The monomer–dimer gas on the dice lattice with two types of bond

The infinite dice lattice has sites A, B and C in each cell (r₁,r₂). With a bare letter meaning cell 0, the bonds of type 1 are the translates of A–B, A–B(−1,0) and A–B(0,−1); those of type 2 are the translates of B–C, B–C(−1,0) and B–C(0,−1). Dimers cover bonds, no two sharing a site, with activity 2z on type 1 and z on type 2, where z = 2. Bound the pressure p = lim (ln Z)/N per site.

Bounds are rounded outwards (lower ones down, upper ones up). Gaps and percentages come from the printed numbers.

By Heilmann–Lieb the matching polynomial's roots are real, with squares x ≤ 4×8 = 32, as a path continues along bonds of total weight at most 8. So p is the mean of g(x) = ½ ln(1 + 2x), whose derivatives alternate in sign. By Godsil, ⟨xᵏ⟩ counts closed walks of length 2k on the tree of self-avoiding paths, each outward step weighted by its activity over z.

From A, the paths of 1, 2, … steps weigh 6, 42, 132, 936, 2832, and the closed walks of 2, 4, … steps 6, 6² + 3×2×7 = 78, 6³ + 2×6×42 + 3×2×7² + 132 = 1146, then 18006 and 295002.
From B, the paths of 1, 2, … steps weigh 9, 30, 216, 648, 4608, and the closed walks of 2, 4, … steps 9, 9² + 3×2×4 + 3×2 = 111, 9³ + 2×9×30 + 3×2×4² + 3×2² + 216 = 1593, then 24735 and 402489.
From C, the paths of 1, 2, … steps weigh 3, 24, 84, 576, 1776, and the closed walks of 2, 4, … steps 3, 3² + 3×8 = 33, 3³ + 2×3×24 + 3×8² + 84 = 447, then 6729 and 107487.
With three rings of 4 bonds per cell, of total weight 12, the mean first departs from that on the tree of all non-reversing paths at k = 4: 16522 − 8×12/3 = 16490.

For k = 0, 1, …, the moments mₖ = ⟨xᵏ⟩ begin 1, 6, 74, 1062, 16490, 268326, 4503382, 77256990. The means of (32 − x)xᵏ begin 26, 118, 1306, 17494, 259354, 4083050.

A Gauss, Radau or Lobatto rule replaces the spectrum by a few weighted nodes with the same moments up to order K, fixing none, one or both ends of x's range as nodes. The others are the roots of a polynomial that is orthogonal under the weight which vanishes at those ends. The rule integrates a Hermite interpolant of g, whose remainder has one sign, so rules with a node at 0 give lower bounds and the others upper bounds.
K = 1: Lobatto gives (13/16) g(0) + (3/16) g(32), so p ≥ 0.391.
   Gauss gives g(6), so p ≤ 1.283.
K = 2: Radau gives (19/37) g(0) + (18/37) g(37/3), so p ≥ 0.789.
   Radau gives (338/357) g(59/13) + (19/357) g(32) ≈ 1.094 + 0.111, so p ≤ 1.205.
K = 3: Lobatto gives (313/653) g(0) + 0.5093 g(653/59) + (14/1235) g(32) ≈ 0 + 0.8000 + 0.0237, so p ≥ 0.823.
   Gauss, from the roots of 19x² − 309x + 448, gives 0.6634 g(1.609) + 0.3366 g(14.65) ≈ 0.4774 + 0.5741, so p ≤ 1.052.
K = 4: Radau, from the roots of 7x² − 159x + 722, gives (143/361) g(0) + 0.38636 g(6.2737) + 0.2175 g(16.44) ≈ 0 + 0.503 + 0.383, so p ≥ 0.886.
   Radau, from the roots of 313x² − 4699x + 5604, gives 0.6263 g(1.306) + 0.37046 g(13.71) + 0.0032547 g(32) ≈ 0.402 + 0.620 + 0.007, so p ≤ 1.029.
K = 5: Lobatto, from the roots of 1868x² − 40399x + 170189, gives 0.38513 g(0) + 0.37224 g(5.732) + 0.24202 g(15.90) + 0.00060993 g(32) ≈ 0 + 0.470 + 0.422 + 0.001, so p ≥ 0.893.
   Gauss, from the roots of 572x³ − 14955x² + 90913x − 46272, gives 0.4985 g(0.5593) + 0.33043 g(8.4305) + 0.1711 g(17.16) ≈ 0.1871 + 0.4763 + 0.3049, so p ≤ 0.969.
K = 6: Radau, from the roots of 5784x³ − 191405x² + 1832001x − 4612354, gives 0.35594 g(0) + 0.28423 g(3.960) + 0.23574 g(11.28) + 0.12409 g(17.85) ≈ 0 + 0.3110 + 0.3724 + 0.2235, so p ≥ 0.906.
   Radau, from the roots of 314616x³ − 7866329x² + 44610011x − 19017228, gives 0.4789 g(0.4635) + 0.3294 g(7.783) + 0.1915 g(16.76) + 0.0001793 g(32) ≈ 0.157 + 0.462 + 0.339 + 0.0004, so p ≤ 0.959.

Gaps are relative to the last row's midpoint, p ≈ 0.914, and some odd K are skipped.
K | p ≥ | p ≤ | gap/p
6 | 0.906 | 0.959 | 5.8%
7 | 0.908 | 0.933 | 2.7%
8 | 0.911 | 0.930 | 2.1%
10 | 0.9129 | 0.9183 | 0.59%
12 | 0.9132 | 0.9148 | 0.18%
These rules and 12 exact moments took 0.2 s. The Mayer series begins 6 − 74 + 1416 − 32980 ≈ −31632, with growing terms. Over a range of z, K = 8 gives:
z | p ≥ | p ≤
1/2 | 0.52143 | 0.52237
1 | 0.7075 | 0.7126
2 | 0.911 | 0.930
4 | 1.126 | 1.172
8 | 1.348 | 1.443
20 | 1.645 | 1.839

The covered share of the sites is ρ = ⟨zx/(1 + zx)⟩. Its derivatives in x alternate too, and the rules without the top node are Padé approximants. These are the first few.
ρ ≤ 6z/(1 + 6z) ≤ 0.9231
ρ ≥ 18z/(3 + 37z) ≥ 0.4675
ρ ≤ (114z + 448z²)/(19 + 309z + 448z²) ≤ 0.8317
ρ ≥ (42z + 436z²)/(7 + 159z + 722z²) ≥ 0.5689
ρ ≤ (3432z + 47402z² + 46272z³)/(572 + 14955z + 90913z² + 46272z³) ≤ 0.7414
K = 12 gives 0.6113 ≤ ρ ≤ 0.6179. The Bethe approximation, which ignores rings, gives p ≈ 0.9122, and that lies 0.11% of p below the lower bound.